Building Bazley's bound for ¹Σ⁺, ³Σ⁺ and ³Π in BeHeH⁵⁺ (line, R = 1 bohr)

Two electrons move in the continuum around fixed nuclei: Be, He and H lie on a line in that order, with spacing R, where R = 1. In atomic units Ĥ = h₁ + h₂ + 1/r₁₂, with h = −∇²/2 − 4/r_Be − 2/r_He − 1/r_H. Energies omit the nuclear repulsion, 2/1 + 8/1 + 4/2 = 12. The point group is C∞v, of whose rotations about the z axis only multiples of 45° are used to sort the states. In each of the sectors ¹Σ⁺ (totally symmetric), ³Σ⁺ and ³Π (transforming like x), the levels are E₀ ≤ E₁ ≤ …, with each multiplet counted once. Which configurations carry the lower bound on E₀?

Bounds are rounded outwards (lower ones down, upper ones up). Gaps and percentages come from the printed numbers.

The states of h below −1.22 are counted by the eigenvalues above 1 of its Birman–Schwinger kernel. Expanding that in 1950 Sturmians, with a bound on the rest, shows that eigenvalue number 30 is at most 0.966, so there are only 29: 9×σ + 6×π + 3×δ + φ. Gaussian orbitals |i⟩ approximate those, and 3×σ + 2×π more, marked °, allow for correlation. Bounds on their residuals prove h ≥ Σ eᵢ|i⟩⟨i| − 1.22(1 − P), where P projects on all 36. These are the main ones used below, with their radius about the centre of charge, their mean inverse distance from each kind of centre (which shows where they sit) and their e:

orbital | √⟨r²⟩ | ⟨1/r_Be⟩ | ⟨1/r_He⟩ | ⟨1/r_H⟩ | e
1σ | 0.683 | 3.93 | 1.07 | 0.52 | −10.566
2σ | 0.807 | 1.21 | 2.34 | 0.97 | −6.303
1π | 1.16 | 1.11 | 0.93 | 0.56 | −4.141
3σ | 1.57 | 0.95 | 0.81 | 0.79 | −3.622
4σ | 1.6 | 0.95 | 0.83 | 1.08 | −3.396
2π | 1.7 | 0.72 | 0.76 | 0.67 | −2.677
3π | 2.5 | 0.56 | 0.52 | 0.38 | −2.096
6σ | 3.0 | 0.51 | 0.44 | 0.37 | −1.861
7σ | 2.6 | 0.58 | 0.57 | 0.63 | −1.779
6π | 4.2 | 0.34 | 0.33 | 0.26 | −1.259
10σ° | 1.9 | 1.27 | 1.05 | 0.83 | −0.875
11σ° | 1.5 | 2.76 | 1.80 | 0.76 | −0.616
12σ° | 1.8 | 2.18 | 1.27 | 0.89 | −0.450
8π° | 2.0 | 1.48 | 0.96 | 0.50 | −0.045

Without repulsion a configuration has its bare energy, the sum of its e. A state with an electron outside P is only known to lie above −10.566 − 1.22 = −11.786, a ceiling on every bound from these orbitals. Bazley's projection restores part of the repulsion: by Cauchy–Schwarz, 1/r₁₂ is at least the operator that is (Q r₁₂ Q)⁻¹ on a set Q of configurations and 0 elsewhere, so that replacement lowers every level. A bound is set either by an eigenvalue of the matrix inside Q or by something left outside. Q starts from the lowest configuration. Each later step adds the lowest one outside if that holds the bound down, and otherwise the one that gains most at that step. The first few give a certificate: with their bare energies D on a diagonal and a rounded matrix M ≥ Q r₁₂ Q, completing squares in D + M⁻¹ − x leaves as many negative ones as there are eigenvalues below x. That is done with the exact M⁻¹ and shown rounded, without terms under 0.0005, and rounding M and x can leave it a little below the table's row for the same configurations. The conclusions use each table's last row, and not these short certificates.

¹Σ⁺ has 12·13/2 (σ⊗σ) + 8·9/2 (π⊗π) + 3·4/2 (δ⊗δ) + 1·2/2 (φ⊗φ) = 121 configurations. From above, 256 correlated Gaussians give −18.8502, which leaves 2.2818 to recover from bare (1σ)².

added to Q | its bare energy | bound set by | E₀ ≥ | recovered
(1σ)² | −10.566 − 10.566 = −21.132 | Q's matrix | −19.350 | 78.1%
1σ 2σ | −10.566 − 6.303 = −16.869 | Q's matrix | −19.311 | 79.8%
1σ 4σ | −10.566 − 3.396 = −13.962 | Q's matrix | −19.281 | 81.1%
1σ 11σ° | −10.566 − 0.616 = −11.182 | Q's matrix | −19.257 | 82.2%
1σ 7σ | −10.566 − 1.779 = −12.345 | Q's matrix | −19.235 | 83.1%
1σ 12σ° | −10.566 − 0.450 = −11.016 | Q's matrix | −19.209 | 84.3%
1σ 3σ | −10.566 − 3.622 = −14.188 | Q's matrix | −19.192 | 85.0%
all 121 |  | Q's matrix | −19.055 | 91.0%

For the first three, with x = −19.286:

rows of M | rows of M⁻¹, to four decimals | diagonal of D + M⁻¹ − x
0.562  −0.133  −0.107 | 1.8709  0.2615  0.1558 | 0.0249
−0.133  1.084  −0.222 | 0.2615  0.9851  0.1489 | 3.4021
−0.107  −0.222  1.657 | 0.1558  0.1489  0.6335 | 5.9575

The quadratic form is about 5.958(v₃ + 0.026v₁ + 0.025v₂)² + 3.398(v₂ + 0.076v₁)² + 0.0013v₁². Outside Q nothing is below 1σ 3σ at −14.188, so E₀ ≥ −19.286, against the table's −19.281.

³Σ⁺ has 12·11/2 (σ⊗σ) + 8·7/2 (π⊗π) + 3·2/2 (δ⊗δ) = 97 configurations. From above, 256 correlated Gaussians give −15.9253, which leaves 0.9437 to recover from bare 1σ 2σ.

added to Q | its bare energy | bound set by | E₀ ≥ | recovered
1σ 2σ | −10.566 − 6.303 = −16.869 | Q's matrix | −16.025 | 89.4%
1σ 3σ | −10.566 − 3.622 = −14.188 | Q's matrix | −16.012 | 90.8%
2σ 3σ | −6.303 − 3.622 = −9.925 | Q's matrix | −16.001 | 92.0%
1σ 4σ | −10.566 − 3.396 = −13.962 | Q's matrix | −15.992 | 92.9%
2σ 10σ° | −6.303 − 0.875 = −7.178 | Q's matrix | −15.987 | 93.5%
2σ 6σ | −6.303 − 1.861 = −8.164 | Q's matrix | −15.983 | 93.9%
1σ 10σ° | −10.566 − 0.875 = −11.441 | Q's matrix | −15.980 | 94.2%
all 97 |  | Q's matrix | −15.947 | 97.7%

For the first three, with x = −16.002:

rows of M | rows of M⁻¹, to four decimals | diagonal of D + M⁻¹ − x
1.185  −0.195  −0.163 | 0.8736  0.1122  0.0821 | 0.0066
−0.195  1.525  −0.009 | 0.1122  0.6702  0.0139 | 2.4842
−0.163  −0.009  1.746 | 0.0821  0.0139  0.5805 | 6.6575

The quadratic form is about 6.657(v₃ + 0.012v₁ + 0.002v₂)² + 2.484(v₂ + 0.045v₁)² + 0.0006v₁². Outside Q nothing is below 1σ 4σ at −13.962, so E₀ ≥ −16.002, against the table's −16.001.

³Π has 12·8 (σ⊗π) + 8·3 (π⊗δ) + 3·1 (δ⊗φ) = 123 configurations. From above, 256 correlated Gaussians give −13.7650, which leaves 0.9420 to recover from bare 1σ 1π.

added to Q | its bare energy | bound set by | E₀ ≥ | recovered
1σ 1π | −10.566 − 4.141 = −14.707 | Q's matrix | −13.873 | 88.5%
1σ 3π | −10.566 − 2.096 = −12.662 | Q's matrix | −13.855 | 90.4%
1σ 8π° | −10.566 − 0.045 = −10.611 | Q's matrix | −13.846 | 91.4%
1σ 6π | −10.566 − 1.259 = −11.825 | Q's matrix | −13.836 | 92.5%
1σ 2π | −10.566 − 2.677 = −13.243 | Q's matrix | −13.828 | 93.3%
1π 3σ | −4.141 − 3.622 = −7.763 | Q's matrix | −13.824 | 93.7%
1π 4σ | −4.141 − 3.396 = −7.537 | Q's matrix | −13.821 | 94.1%
all 123 |  | Q's matrix | −13.787 | 97.7%

For the first three, with x = −13.847:

rows of M | rows of M⁻¹, to four decimals | diagonal of D + M⁻¹ − x
1.199  −0.281  −0.120 | 0.8712  0.1183  0.0938 | 0.0112
−0.281  2.323  −0.321 | 0.1183  0.4595  0.1065 | 1.6445
−0.120  −0.321  1.519 | 0.0938  0.1065  0.6882 | 3.9242

The quadratic form is about 3.924(v₃ + 0.024v₁ + 0.027v₂)² + 1.642(v₂ + 0.071v₁)² + 0.0007v₁². Outside Q nothing is below 1σ 2π at −13.243, so E₀ ≥ −13.847, against the table's −13.846.

Taking out of the full Q every configuration with an orbital of one symmetry lowers the bounds by:

orbitals | ¹Σ⁺ | ³Σ⁺ | ³Π
σ | 2.077 (to bare (1σ)²) | 0.922 (to bare 1σ 2σ) | 0.920 (to bare 1σ 1π)
π | 0.049 | 0.006 | 0.920 (to bare 1σ 1π)
δ | under 0.001 | under 0.001 | 0.004
φ | under 0.001 | unused | under 0.001

The full bounds took 13 s. In the vector that attains each (uncertified), the slack comes from the projected repulsion and from replacing h by e. Those two parts reach from the unrounded bound up to that vector's own true energy, and so need not add up to the gap to the Gaussians' upper bound. That gap is also given relative to the ionization energy (the ion's ground energy, from a separate trial function, less this level's upper bound: −10.564 + 18.850 = 8.286 for ¹Σ⁺, −10.564 + 15.925 = 5.361 for ³Σ⁺, −10.564 + 13.765 = 3.201 for ³Π).

sector | leading weights | true − projected repulsion | ⟨h₁ + h₂⟩ − bare | gap
¹Σ⁺ | (1σ)² 0.985, 1σ 2σ 0.0083, 1σ 4σ 0.0019 | 2.1995 − 1.9870 = 0.2125 | 0.0145 | 0.2048 (2.5%)
³Σ⁺ | 1σ 2σ 0.994, 1σ 3σ 0.0026, 1σ 4σ 0.0019 | 0.9184 − 0.9018 = 0.0166 | 0.0062 | 0.0217 (0.40%)
³Π | 1σ 1π 0.977, 1σ 2π 0.010, 1σ 3π 0.0082 | 0.8929 − 0.8745 = 0.0184 | 0.0076 | 0.0220 (0.69%)